# A lower bound from separate bonds, with squares for the couplings between them: the π electrons of glyoxylic acid

Glyoxylic acid (C₂H₂O₃, SMILES O=CC(=O)O, with its heavy atoms numbered from the left). Bond lengths in Å: O1–C2 1.19; C3–O4 1.20. We keep 6 electrons in 5 atom-centred combinations of RHF/6-31G* orbitals, and freeze the other 32. They are 1 = p(O1), 2 = p(C2), 3 = p(C3), 4 = p(O4), 5 = p(O5). Only the Coulomb integrals (pp|qq) are kept, and the mean field of the others is included in h. Off-diagonal elements of h that are smaller than 20 millihartree are dropped.

H = Σ h_pq E_pq + ½ Σ (pq|rs) (E_pq E_rs − δ_qr E_ps), where E_pq = a†_p↑ a_q↑ + a†_p↓ a_q↓. It is defined by these rounded integrals, in units of 10 millihartree, with h_pq = h_qp and (pq|rs) = (qp|rs) = (rs|pq). Any others are zero.
h11 = −181, h22 = −171, h33 = −201, h44 = −197, h55 = −224, h12 = −17, h13 = 2, h23 = −11, h34 = −18, h35 = −14, h45 = 2
(11|11) = 82, (11|22) = 38, (11|33) = 21, (11|44) = 15, (11|55) = 19, (22|22) = 64, (22|33) = 30, (22|44) = 21, (22|55) = 21, (33|33) = 66, (33|44) = 39, (33|55) = 35, (44|44) = 81, (44|55) = 23, (55|55) = 79

Proved bounds are rounded outwards, the gaps between them come from the printed numbers, and a number after “at most” is rounded up. Means, estimates and other approximate numbers below are rounded one at a time, so a list of them can miss its exact total in the last digit, and one that shows as zero may just be small. The bounds and gains that are used to compare choices come from unrounded coefficients, so a proof with rounded ones can differ from them. Choices that are combined are tuned again together, so their gains do not simply add.

The aim is to bound the lowest energy E of 6 electrons from below, while solving nothing larger than two orbitals. Write E12 for E_pq with p = 1 and q = 2, n1 = E11, T12 = E12 + E21, d1 = n1 (n1 − 1)/2 for double occupation, and |X|² = X†X.

## Choosing the fragments

Keep together pairs of orbitals that form bonds in the Hartree–Fock state, and give each fragment the number of electrons that it has there, rounded:
A: orbitals 1 and 2, joined by h12 = −17, with two electrons
B: orbitals 3 and 4, joined by h34 = −18, with two electrons
C: orbital 5, with two electrons
Solving each bond in the mean field of the rest gives occupations near m = (1.2, 0.8, 0.7, 1.3, 2). The potential that these put on each orbital from the other fragments is (72.2, 90.3, 119.2, 80.8, 94). Measure each fragment's excess of electrons Q, and each bond's dipole D, from them:
QA = n1 + n2 − 2, QB = n3 + n4 − 2, QC = n5 − 2
DA = (n1 − n2)/2 − 0.2, DB = (n3 − n4)/2 + 0.3

Then, with the mean field's double counting as the constant,
H = −267.68 + HA + HB + HC + W + 2 T13 − 11 T23 − 14 T35 + 2 T45
HA = −108.8 n1 − 80.7 n2 + 82 d1 + 64 d2 + 38 n1 n2 − 17 T12
HB = −81.8 n3 − 116.2 n4 + 66 d3 + 81 d4 + 39 n3 n4 − 18 T34
HC = −130 n5 + 79 d5
W = 21.75 QA QB + 20 QA QC + 7.5 QA DB + 29 QB QC − 7.5 QB DA − 2 QC DA + 12 QC DB − 3 DA DB

## A trial state

Each bond's lowest singlet comes from a 3 × 3 matrix. With the electrons created in the order of their orbitals, up before down, the fragments' states are close to
φA = 44|20⟩ + 50|↑↓⟩ − 50|↓↑⟩ + 22|02⟩, with ⟨HA⟩ ≈ −174.07 and ⟨DA²⟩ ≈ 0.29
φB = 19|20⟩ + 47|↑↓⟩ − 47|↓↑⟩ + 50|02⟩, with ⟨HB⟩ ≈ −185.42 and ⟨DB²⟩ ≈ 0.31
φC = |2⟩, with ⟨HC⟩ ≈ −181.00
From the unrounded means, their product Φ has an energy of about −808.17. Mixing in a little of what the couplings do to it, in amounts that are tuned numerically with the whole of H, gives
ψ = (1 + 0.04 DA DB − 0.06 E13 + 0.11 E23 + 0.02 E24 + 0.11 E32 + 0.26 E35 − 0.05 E42 − 0.08 E45) Φ
and summing exactly over its determinants shows that E ≤ −816.17.

## A first bound

Each T lies between −2 and 2, so the hops between fragments contribute at least −58. W has only cross terms, and since 2xy ≥ −x² − y², it becomes a sum of squares once enough of each Q² and D² is added. What is added is subtracted from that fragment's Hamiltonian. The amounts are tuned numerically. A Q² costs nothing so long as the fragment still prefers its own number of electrons, but a D² costs its mean value, so the tuning keeps those small.

Completing squares exactly, with the last Q eliminated, confirms that
W + 33.2 QA² + 33 QB² + 30.4 QC² + 2.5 DA² + 3.1 DB² ≥ 0.
Subtract from each fragment's Hamiltonian all the terms that were added for it to complete squares, and also μQ, with μ = −20, which changes nothing as the Q add up to zero. Its lowest levels with each number of electrons, rounded down, are then these.

| fragment | 0 | 1 | 2 | 3 | 4 |
| --- | --- | --- | --- | --- | --- |
| A | −172.90 | −170.42 | −174.81 | −166.78 | −173.90 |
| B | −172.28 | −177.32 | −186.40 | −179.58 | −185.28 |
| C | −161.60 | −180.40 | −181.00 | none | none |

Adding the lowest of each gives E ≥ −267.68 − 58 − 174.81 − 186.4 − 181 = −867.89.

The lower bound is at most 51.72 below the upper bound. Evaluating each nonnegative part in ψ shows where that slack lies.

| part | slack |
| --- | --- |
| the bound on the hops | 44.30 |
| the quadratic form | 6.13 |
| fragment A, above its lowest level | 0.17 |
| fragment B, above its lowest level | 1.04 |
| fragment C, above its lowest level | 0.07 |
| rounding of the total and of the rows above | 0.01 |

## What to improve

The couplings lower the energy from Φ to ψ by only about 8.00, as they act at second order, while this bound pays for them at first order. The cure is to use squares whose large part gives zero on Φ.

For the hops, it may help to use each bond's bonding and antibonding orbitals, which are nearly full and nearly empty unless the bond is stretched. Name them after the bond, with a star for antibonding. Before normalizing, simple ones are
A = (4, 3) and A* = (3, −4) on orbitals 1 and 2, with ⟨nA*⟩ ≈ 0.09 in φA
B = (3, 4) and B* = (4, −3) on orbitals 3 and 4, with ⟨nB*⟩ ≈ 0.06 in φB
Between the normalized orbitals, the hops are
−3 T(A, B) − 4 T(A, B*) + 6 T(A*, B) + 8 T(A*, B*) − 6.8 T(B, 5) − 12.4 T(B*, 5)

With the best coefficients, better squares would gain this much (computed, not proved).

| better squares for | gain |
| --- | --- |
| the hops as they stand | 34.25 |
| the hops in terms of bonding and antibonding orbitals | 34.16 |
| the dipoles | 1.47 |

Combined with the dipoles, the two ways of treating the hops would gain about 38.38 and 36.89 in all, when tuned together. Treat the hops as they stand and the dipoles.

Besides rounding, two things can make a proof fall short: its tuning leaves safety margins, and it doesn't split a coupling between two fragments if either unrounded part would be under a fifth of it.

## Squares for the charge transfer

Let [Q > 0] and [Q < 0] project on too many and too few electrons in the fragment of orbital p. Removing an electron from p either starts from Q > 0 or ends at Q < 0, so, summing over spin,
|α a_p [Q > 0] + τ a_q|²/α + |α′ a_p† [Q < 0] − τ a_q†|²/α′ = τ T_pq + α n_p [Q > 0] + (τ²/α) n_q + α′ (2 − n_p) [Q < 0] + (τ²/α′)(2 − n_q).
The terms with α and α′ act only on ionized fragments, whose levels have room to come down. A hop's coefficient can be split into a part τ for each of its ends, to use the room in both fragments. With tuned values, and rounding up,
2 T13 + 3.3 n1 [QA > 0] + 1.22 n3 + 8.3(2 − n1) [QA < 0] + 0.49(2 − n3) ≥ 0
−6 T23 + 9.74 n2 [QA > 0] + 3.7 n3 + 19.1(2 − n2) [QA < 0] + 1.89(2 − n3) ≥ 0
−5 T23 + 8.25 n3 [QB > 0] + 3.04 n2 + 17(2 − n3) [QB < 0] + 1.48(2 − n2) ≥ 0
−14 T35 + 27(2 − n5) [QC < 0] + 7.26(2 − n3) ≥ 0
2 T45 + 2.7(2 − n5) [QC < 0] + 1.49(2 − n4) ≥ 0

## Squares for the dispersion

Give half of each product of two dipoles to each of its bonds. The terms of W with a dipole are then Σ D V, where the fields are
VA = −7.5 QB − 2 QC − 1.5 DB
VB = 7.5 QA + 12 QC − 1.5 DA
D doesn't vanish on a bond's state φ, but the anti-Hermitian current E_pq − E_qp excites φ in nearly the same way. So R = D + y (E_pq − E_qp) nearly annihilates it, when y minimizes the length of Rφ:
RA = DA − 0.31(E12 − E21), with ⟨|RA|²⟩ ≈ 0.008 in φA
RB = DB − 0.33(E34 − E43), with ⟨|RB|²⟩ ≈ 0.012 in φB
The current drops out of the cross term of the square w |R + V/2w|² = w |R|² + D V + V²/4w, because it commutes with V. That replaces D V by −V²/4w, a polarization energy, and subtracts w |R|² from the bond's Hamiltonian. So w can grow until that brings one of the bond's other levels down to φ. Tuning all the coefficients together gives w = 12.7 for A and w = 17.5 for B. What is left of W is its terms with two Q, which we call W′.

## The improved bound

Completing squares exactly, with the last Q eliminated, confirms that
W′ − VA²/50.8 − VB²/70 + 6.2 QA² + 17.9 QB² + 14.3 QC² + 0.3 DA² + 0.3 DB² ≥ 0.
Subtract from each fragment's Hamiltonian all the terms that were added for it to complete squares, and also μQ, with μ = −6.6, which changes nothing as the Q add up to zero. Its lowest levels with each number of electrons, rounded down, are then these.

| fragment | 0 | 1 | 2 | 3 | 4 |
| --- | --- | --- | --- | --- | --- |
| A | −96.28 | −178.10 | −178.48 | −177.86 | −125.28 |
| B | −142.67 | −201.26 | −202.86 | −202.45 | −179.35 |
| C | −129.80 | −180.60 | −181.00 | none | none |

Adding the lowest of each gives E ≥ −267.68 − 178.48 − 202.86 − 181 = −830.02.

The lower bound is at most 13.85 below the upper bound. Evaluating each nonnegative part in ψ shows where that slack lies.

| part | slack |
| --- | --- |
| the squares for T13 | 1.79 |
| the squares for T23 | 8.80 |
| the squares for T35 | 1.96 |
| the squares for T45 | 0.31 |
| the square with RA | 0.19 |
| the square with RB | 0.28 |
| the quadratic form | 0.22 |
| fragment A, above its lowest level | 0.03 |
| fragment B, above its lowest level | 0.22 |
| fragment C, above its lowest level | 0.04 |
| rounding of the total and of the rows above | 0.01 |

## Result

So −830.02 ≤ E ≤ −816.17 is proved for this Hamiltonian. The window is 13.85 wide (about 139 millihartree). Diagonalizing in floating point gives E ≈ −816.98, which isn't part of the proof.

# The same method for the π electrons of glyoxylic acid with its O1–C2 bond stretched to 1.60 Å

Glyoxylic acid (C₂H₂O₃, SMILES O=CC(=O)O, with its heavy atoms numbered from the left), with its O1–C2 bond stretched from 1.19 to 1.60 Å. Bond lengths in Å: C3–O4 1.20. We keep 6 electrons in 5 atom-centred combinations of RHF/6-31G* orbitals, and freeze the other 32. They are 1 = p(O1), 2 = p(C2), 3 = p(C3), 4 = p(O4), 5 = p(O5). Only the Coulomb integrals (pp|qq) are kept, and the mean field of the others is included in h. Off-diagonal elements of h that are smaller than 20 millihartree are dropped.

H = Σ h_pq E_pq + ½ Σ (pq|rs) (E_pq E_rs − δ_qr E_ps), where E_pq = a†_p↑ a_q↑ + a†_p↓ a_q↓. It is defined by these rounded integrals, in units of 10 millihartree, with h_pq = h_qp and (pq|rs) = (qp|rs) = (rs|pq). Any others are zero.
h11 = −169, h22 = −159, h33 = −198, h44 = −195, h55 = −222, h12 = −8, h23 = −11, h24 = 2, h34 = −18, h35 = −14, h45 = 2
(11|11) = 78, (11|22) = 31, (11|33) = 19, (11|44) = 14, (11|55) = 17, (22|22) = 62, (22|33) = 30, (22|44) = 21, (22|55) = 21, (33|33) = 66, (33|44) = 39, (33|55) = 35, (44|44) = 81, (44|55) = 23, (55|55) = 79

The aim is to bound the lowest energy E of 6 electrons from below, while solving nothing larger than two orbitals.

## Choosing the fragments

Keep together pairs of orbitals that form bonds in the Hartree–Fock state, and give each fragment the number of electrons that it has there, rounded:
A: orbitals 1 and 2, joined by h12 = −8, with two electrons
B: orbitals 3 and 4, joined by h34 = −18, with two electrons
C: orbital 5, with two electrons
Solving each bond in the mean field of the rest gives occupations near m = (1.2, 0.8, 0.7, 1.3, 2). The potential that these put on each orbital from the other fragments is (65.5, 90.3, 116.8, 79.6, 91.6). Measure each fragment's excess of electrons Q, and each bond's dipole D, from them:
QA = n1 + n2 − 2, QB = n3 + n4 − 2, QC = n5 − 2
DA = (n1 − n2)/2 − 0.2, DB = (n3 − n4)/2 + 0.3

Then, with the mean field's double counting as the constant,
H = −259.64 + HA + HB + HC + W − 11 T23 + 2 T24 − 14 T35 + 2 T45
HA = −103.5 n1 − 68.7 n2 + 78 d1 + 62 d2 + 31 n1 n2 − 8 T12
HB = −81.2 n3 − 115.4 n4 + 66 d3 + 81 d4 + 39 n3 n4 − 18 T34
HC = −130.4 n5 + 79 d5
W = 21 QA QB + 19 QA QC + 7 QA DB + 29 QB QC − 9 QB DA − 4 QC DA + 12 QC DB − 4 DA DB

## A trial state

Each bond's lowest singlet comes from a 3 × 3 matrix. With the electrons created in the order of their orbitals, up before down, the fragments' states are close to
φA = 40|20⟩ + 50|↑↓⟩ − 50|↓↑⟩ + 11|02⟩, with ⟨HA⟩ ≈ −149.25 and ⟨DA²⟩ ≈ 0.21
φB = 20|20⟩ + 48|↑↓⟩ − 48|↓↑⟩ + 50|02⟩, with ⟨HB⟩ ≈ −183.96 and ⟨DB²⟩ ≈ 0.31
φC = |2⟩, with ⟨HC⟩ ≈ −181.80
From the unrounded means, their product Φ has an energy of about −774.66. Mixing in a little of what the couplings do to it, in amounts that are tuned numerically with the whole of H, gives
ψ = (1 + 0.05 DA DB − 0.04 E13 + 0.11 E23 + 0.17 E32 + 0.25 E35 − 0.1 E42 − 0.08 E45) Φ
and summing exactly over its determinants shows that E ≤ −782.94.

## A first bound

Each T lies between −2 and 2, so the hops between fragments contribute at least −58.

Completing squares exactly, with the last Q eliminated, confirms that
W + 26 QA² + 32.3 QB² + 33 QC² + 3.6 DA² + 3.2 DB² ≥ 0.
Subtract from each fragment's Hamiltonian all the terms that were added for it to complete squares, and also μQ, with μ = −18, which changes nothing as the Q add up to zero. Its lowest levels with each number of electrons, rounded down, are then these.

| fragment | 0 | 1 | 2 | 3 | 4 |
| --- | --- | --- | --- | --- | --- |
| A | −140.15 | −149.65 | −150.03 | −147.15 | −148.55 |
| B | −165.49 | −173.87 | −184.97 | −178.76 | −183.69 |
| C | −168.00 | −181.40 | −181.80 | none | none |

Adding the lowest of each gives E ≥ −259.64 − 58 − 150.03 − 184.97 − 181.8 = −834.44.

The lower bound is at most 51.50 below the upper bound.

| part | slack |
| --- | --- |
| the bound on the hops | 44.10 |
| the quadratic form | 6.29 |
| fragment A, above its lowest level | 0.08 |
| fragment B, above its lowest level | 0.99 |
| fragment C, above its lowest level | 0.04 |

## What to improve

The couplings lower the energy from Φ to ψ by only about 8.28, as they act at second order, while this bound pays for them at first order.

For the hops, it may help to use each bond's bonding and antibonding orbitals, which are nearly full and nearly empty unless the bond is stretched. Before normalizing, simple ones are
A = (4, 3) and A* = (3, −4) on orbitals 1 and 2, with ⟨nA*⟩ ≈ 0.21 in φA
B = (3, 4) and B* = (4, −3) on orbitals 3 and 4, with ⟨nB*⟩ ≈ 0.06 in φB
Between the normalized orbitals, the hops are
−3 T(A, B) − 6 T(A, B*) + 4 T(A*, B) + 8 T(A*, B*) − 6.8 T(B, 5) − 12.4 T(B*, 5)

With the best coefficients, better squares would gain this much (computed, not proved).

| better squares for | gain |
| --- | --- |
| the hops as they stand | 31.76 |
| the hops in terms of bonding and antibonding orbitals | 28.93 |
| the dipoles | 1.37 |

Combined with the dipoles, the two ways of treating the hops would gain about 35.67 and 30.22 in all, when tuned together. Treat the hops as they stand and the dipoles.

## Squares for the charge transfer

With tuned values, and rounding up,
−6 T23 + 9.32 n2 [QA > 0] + 3.87 n3 + 15.6(2 − n2) [QA < 0] + 2.31(2 − n3) ≥ 0
−5 T23 + 7.31 n3 [QB > 0] + 3.42 n2 + 12.5(2 − n3) [QB < 0] + 2(2 − n2) ≥ 0
2 T24 + 2.6 n4 [QB > 0] + 1.54 n2 + 6.6(2 − n4) [QB < 0] + 0.61(2 − n2) ≥ 0
−14 T35 + 26.4(2 − n5) [QC < 0] + 7.43(2 − n3) ≥ 0
2 T45 + 2.61(2 − n5) [QC < 0] + 1.54(2 − n4) ≥ 0

## Squares for the dispersion

The terms of W with a dipole are then Σ D V, where the fields are
VA = −9 QB − 4 QC − 2 DB
VB = 7 QA + 12 QC − 2 DA
D doesn't vanish on a bond's state φ, but the anti-Hermitian current E_pq − E_qp excites φ in nearly the same way. So R = D + y (E_pq − E_qp) nearly annihilates it, when y minimizes the length of Rφ:
RA = DA − 0.24(E12 − E21), with ⟨|RA|²⟩ ≈ 0.030 in φA
RB = DB − 0.33(E34 − E43), with ⟨|RB|²⟩ ≈ 0.011 in φB
Tuning all the coefficients together gives w = 12.6 for A and w = 20 for B.

## The improved bound

Completing squares exactly, with the last Q eliminated, confirms that
W′ − VA²/50.4 − VB²/80 + 5.9 QA² + 17.8 QB² + 13.9 QC² + 0.5 DA² + 0.5 DB² ≥ 0.
Subtract from each fragment's Hamiltonian all the terms that were added for it to complete squares, and also μQ, with μ = −8, which changes nothing as the Q add up to zero. Its lowest levels with each number of electrons, rounded down, are then these.

| fragment | 0 | 1 | 2 | 3 | 4 |
| --- | --- | --- | --- | --- | --- |
| A | −76.55 | −156.30 | −156.84 | −156.52 | −117.09 |
| B | −149.81 | −200.46 | −201.02 | −200.52 | −174.81 |
| C | −129.62 | −181.31 | −181.80 | none | none |

Adding the lowest of each gives E ≥ −259.64 − 156.84 − 201.02 − 181.8 = −799.3.

The lower bound is at most 16.36 below the upper bound.

| part | slack |
| --- | --- |
| the squares for T23 | 9.90 |
| the squares for T24 | 2.48 |
| the squares for T35 | 2.16 |
| the squares for T45 | 0.35 |
| the square with RA | 0.44 |
| the square with RB | 0.28 |
| the quadratic form | 0.26 |
| fragment A, above its lowest level | 0.09 |
| fragment B, above its lowest level | 0.36 |
| fragment C, above its lowest level | 0.05 |
| rounding of the total and of the rows above | −0.01 |

## Result

So −799.30 ≤ E ≤ −782.94 is proved for this Hamiltonian. The window is 16.36 wide (about 164 millihartree). Diagonalizing in floating point gives E ≈ −783.81, which isn't part of the proof.

# The same method for two N–O σ bonds of the molecule ON1CO1

The molecule CH₃NO₂ (SMILES ON1CO1, with its heavy atoms numbered from the left). Bond lengths in Å: O1–N 1.40; N–O4 1.42. We keep 4 electrons in 4 atom-centred combinations of RHF/6-31G orbitals, and freeze the other 28. They are 1 = sp(O1→N), 2 = sp(N→O1), 3 = sp(N→O4), 4 = sp(O4→N). Only the Coulomb integrals (pp|qq) and the larger exchange integrals (pq|pq) are kept, and the mean field of the others is included in h.

H = Σ h_pq E_pq + ½ Σ (pq|rs) (E_pq E_rs − δ_qr E_ps), where E_pq = a†_p↑ a_q↑ + a†_p↓ a_q↓. It is defined by these rounded integrals, in units of 10 millihartree, with h_pq = h_qp and (pq|rs) = (qp|rs) = (rs|pq). Any others are zero.
h11 = −197, h22 = −221, h33 = −221, h44 = −196, h12 = −43, h13 = −3, h14 = −3, h23 = −9, h24 = −3, h34 = −41
(11|11) = 96, (11|22) = 51, (11|33) = 40, (11|44) = 26, (22|22) = 90, (22|33) = 75, (22|44) = 39, (33|33) = 87, (33|44) = 48, (44|44) = 93
(23|23) = 7

The aim is to bound the lowest energy E of 4 electrons from below, while solving nothing larger than two orbitals.

An exchange integral K = (pq|pq) contributes −½ K n_p n_q − 2K S_p·S_q + K P_pq to H, where S_p is the spin in orbital p and P_pq = (E_pq² + E_qp²)/2 moves a pair. Between fragments, count its first term as part of the Coulomb repulsion.

## Choosing the fragments

Keep together pairs of orbitals that form bonds in the Hartree–Fock state, and give each fragment the number of electrons that it has there, rounded:
A: orbitals 1 and 2, joined by h12 = −43, with two electrons
B: orbitals 3 and 4, joined by h34 = −41, with two electrons
Solving each bond in the mean field of the rest gives occupations near m = (1.1, 0.9, 0.9, 1.1). The potential that these put on each orbital from the other fragments is (64.6, 107.25, 108.35, 63.7). Measure each fragment's excess of electrons Q, and each bond's dipole D, from them:
QA = n1 + n2 − 2, QB = n3 + n4 − 2
DA = (n1 − n2)/2 − 0.1, DB = (n3 − n4)/2 + 0.1

Then, with the mean field's double counting as the constant,
H = −167.585 + HA + HB + W − 3 T13 − 3 T14 − 9 T23 − 3 T24 − 14 S2·S3 + 7 P23
HA = −132.4 n1 − 113.75 n2 + 96 d1 + 90 d2 + 51 n1 n2 − 43 T12
HB = −112.65 n3 − 132.3 n4 + 87 d3 + 93 d4 + 48 n3 n4 − 41 T34
W = 44.125 QA QB + 23.25 QA DB − 22.25 QB DA − 18.5 DA DB

## A trial state

Each bond's lowest singlet comes from a 3 × 3 matrix. With the electrons created in the order of their orbitals, up before down, the fragments' states are close to
φA = 45|20⟩ + 50|↑↓⟩ − 50|↓↑⟩ + 34|02⟩, with ⟨HA⟩ ≈ −263.53 and ⟨DA²⟩ ≈ 0.38
φB = 33|20⟩ + 50|↑↓⟩ − 50|↓↑⟩ + 46|02⟩, with ⟨HB⟩ ≈ −261.58 and ⟨DB²⟩ ≈ 0.38
From the unrounded means, their product Φ has an energy of about −692.69. Mixing in a little of what the couplings do to it, in amounts that are tuned numerically with the whole of H, gives
ψ = (1 + 0.08 DA DB + 0.02 E14 + 0.05 E23 + 0.02 E24 + 0.03 E31 + 0.06 E32 + 0.02 E41) Φ
and summing exactly over its determinants shows that E ≤ −693.40.

## A first bound

Each T lies between −2 and 2, so the hops between fragments contribute at least −36. Each P_pq − 2 S_p·S_q is at least −1, as its two parts act on different occupations, so the exchange contributes at least −7.

Completing squares exactly, with the last Q eliminated, confirms that
W + 53.1 QA² + 50.7 QB² + 13.5 DA² + 13.8 DB² ≥ 0.
Subtract from each fragment's Hamiltonian all the terms that were added for it to complete squares, and also μQ, with μ = −28, which changes nothing as the Q add up to zero. Its lowest levels with each number of electrons, rounded down, are then these.

| fragment | 0 | 1 | 2 | 3 | 4 |
| --- | --- | --- | --- | --- | --- |
| A | −268.54 | −251.42 | −268.90 | −246.13 | −258.84 |
| B | −258.94 | −246.63 | −267.02 | −249.08 | −264.84 |

Adding the lowest of each gives E ≥ −167.585 − 36 − 7 − 268.9 − 267.02 = −746.505.

The lower bound is at most 53.11 below the upper bound.

| part | slack |
| --- | --- |
| the bound on the hops | 35.12 |
| the bound on the exchange | 7.02 |
| the quadratic form | 10.09 |
| fragment A, above its lowest level | 0.45 |
| fragment B, above its lowest level | 0.43 |

## What to improve

The couplings lower the energy from Φ to ψ by only about 0.71, as they act at second order, while this bound pays for them at first order.

For the hops, it may help to use each bond's bonding and antibonding orbitals, which are nearly full and nearly empty unless the bond is stretched. Before normalizing, simple ones are
A = (1, 1) and A* = (1, −1) on orbitals 1 and 2, with ⟨nA*⟩ ≈ 0.03 in φA
B = (1, 1) and B* = (1, −1) on orbitals 3 and 4, with ⟨nB*⟩ ≈ 0.04 in φB
Between the normalized orbitals, the hops are
−9 T(A, B) − 3 T(A, B*) + 3 T(A*, B) + 3 T(A*, B*)

With the best coefficients, better squares would gain this much (computed, not proved).

| better squares for | gain |
| --- | --- |
| the hops as they stand | 18.58 |
| the hops in terms of bonding and antibonding orbitals | 32.32 |
| the exchange | 5.35 |
| the dipoles | 10.15 |

Combined with the exchange and the dipoles, the two ways of treating the hops would gain about 38.91 and 49.54 in all, when tuned together. Treat the hops in terms of bonding and antibonding orbitals, the exchange and the dipoles.

## Squares for the hops that Pauli's principle blocks

A hop τ T between two nearly full orbitals p and q can hardly act. Summing over spin, |α a_p† − τ a_q†|²/α = τ T_pq + α (2 − n_p) + (τ²/α)(2 − n_q), in which both new terms nearly vanish on Φ. Between two nearly empty orbitals, use |α a_p + τ a_q|²/α in the same way. With α tuned, and rounding up,
−9 T(A, B) + 8.98(2 − nA) + 9.03(2 − nB) ≥ 0
3 T(A*, B*) + 3.1 nA* + 2.91 nB* ≥ 0

## Squares for the charge transfer

With tuned values, and rounding up,
−T(A, B*) + 2.2 nA [QA > 0] + 0.46 nB* + 11(2 − nA) [QA < 0] + 0.1(2 − nB*) ≥ 0
−2 T(A, B*) + 20 nB* [QB > 0] + 0.2 nA + 4.4(2 − nB*) [QB < 0] + 0.91(2 − nA) ≥ 0
1.5 T(A*, B) + 19 nA* [QA > 0] + 0.12 nB + 3.7(2 − nA*) [QA < 0] + 0.61(2 − nB) ≥ 0
1.5 T(A*, B) + 2.5 nB [QB > 0] + 0.9 nA* + 18(2 − nB) [QB < 0] + 0.13(2 − nA*) ≥ 0

## Squares for the exchange

The spin S_p of one orbital in a bond turns the bond's singlet into its triplet. So does the anti-Hermitian spin current S_pq − S_qp, where S_pq = ½ a_p† σ a_q with σ the Pauli matrices. A combination Y of the two annihilates the singlet if, apart from its sign, the current's coefficient is the covalent amplitude divided by the sum of the ionic ones. Rounding that gives
Y2 = S2 + 0.63(S12 − S21)
Y3 = S3 − 0.63(S34 − S43)

For a spin S_r in another fragment, summing over components, |α Y_p + ½ τ S_r|²/α = τ S_p·S_r + α |Y_p|² + (τ²/4α) S_r², and α can grow until an excited level of p's fragment comes down to its ground state. With tuned values, and rounding up,
−8 S2·S3 + 24|Y2|² + 0.67 S3² ≥ 0
−6 S2·S3 + 17|Y3|² + 0.53 S2² ≥ 0

Removing a pair from orbital p, with b_p = a_p↓ a_p↑, either starts from Q > 0 in its fragment or ends at Q < −1. With brackets for the projectors on these, and e_p = 1 − n_p + d_p for an empty orbital, the squares |α b_p [Q > 0] + τ b_q|²/α + |α′ b_p† [Q < −1] + τ b_q†|²/α′ give, after rounding up,
4 P23 + 22 d2 [QA > 0] + 0.73 d3 + 26 e2 [QA < −1] + 0.62 e3 ≥ 0
3 P23 + 15 d3 [QB > 0] + 0.6 d2 + 26 e3 [QB < −1] + 0.35 e2 ≥ 0

## Squares for the dispersion

The terms of W with a dipole are then Σ D V, where the fields are
VA = −22.25 QB − 9.25 DB
VB = 23.25 QA − 9.25 DA
D doesn't vanish on a bond's state φ, but the anti-Hermitian current E_pq − E_qp excites φ in nearly the same way. So R = D + y (E_pq − E_qp) nearly annihilates it, when y minimizes the length of Rφ:
RA = DA − 0.39(E12 − E21), with ⟨|RA|²⟩ ≈ 0.001 in φA
RB = DB − 0.39(E34 − E43), with ⟨|RB|²⟩ ≈ 0.002 in φB
Tuning all the coefficients together gives w = 40.3 for A and w = 37.2 for B.

## The improved bound

Completing squares exactly, with the last Q eliminated, confirms that
W′ − VA²/161.2 − VB²/148.8 + 31.6 QA² + 27.6 QB² + 1.1 DA² + DB² ≥ 0.
Subtract from each fragment's Hamiltonian all the terms that were added for it to complete squares, and also μQ, with μ = −30, which changes nothing as the Q add up to zero. Its lowest levels with each number of electrons, rounded down, are then these.

| fragment | 0 | 1 | 2 | 3 | 4 |
| --- | --- | --- | --- | --- | --- |
| A | −262.61 | −263.99 | −265.72 | −264.24 | −242.52 |
| B | −261.69 | −262.90 | −263.74 | −261.78 | −236.40 |

Adding the lowest of each gives E ≥ −167.585 − 265.72 − 263.74 = −697.045.

The lower bound is at most 3.65 below the upper bound.

| part | slack |
| --- | --- |
| the squares for T(A, B) | 0.52 |
| the squares for T(A, B*) | 0.31 |
| the squares for T(A*, B) | 0.33 |
| the squares for T(A*, B*) | 0.27 |
| the squares for S2·S3 | 0.57 |
| the squares for P23 | 0.48 |
| the square with RA | 0.09 |
| the square with RB | 0.13 |
| the quadratic form | 0.41 |
| fragment A, above its lowest level | 0.25 |
| fragment B, above its lowest level | 0.29 |

## Result

So, rounding outwards, −697.05 ≤ E ≤ −693.40 is proved for this Hamiltonian. The window is 3.65 wide (about 37 millihartree). Diagonalizing in floating point gives E ≈ −693.50, which isn't part of the proof.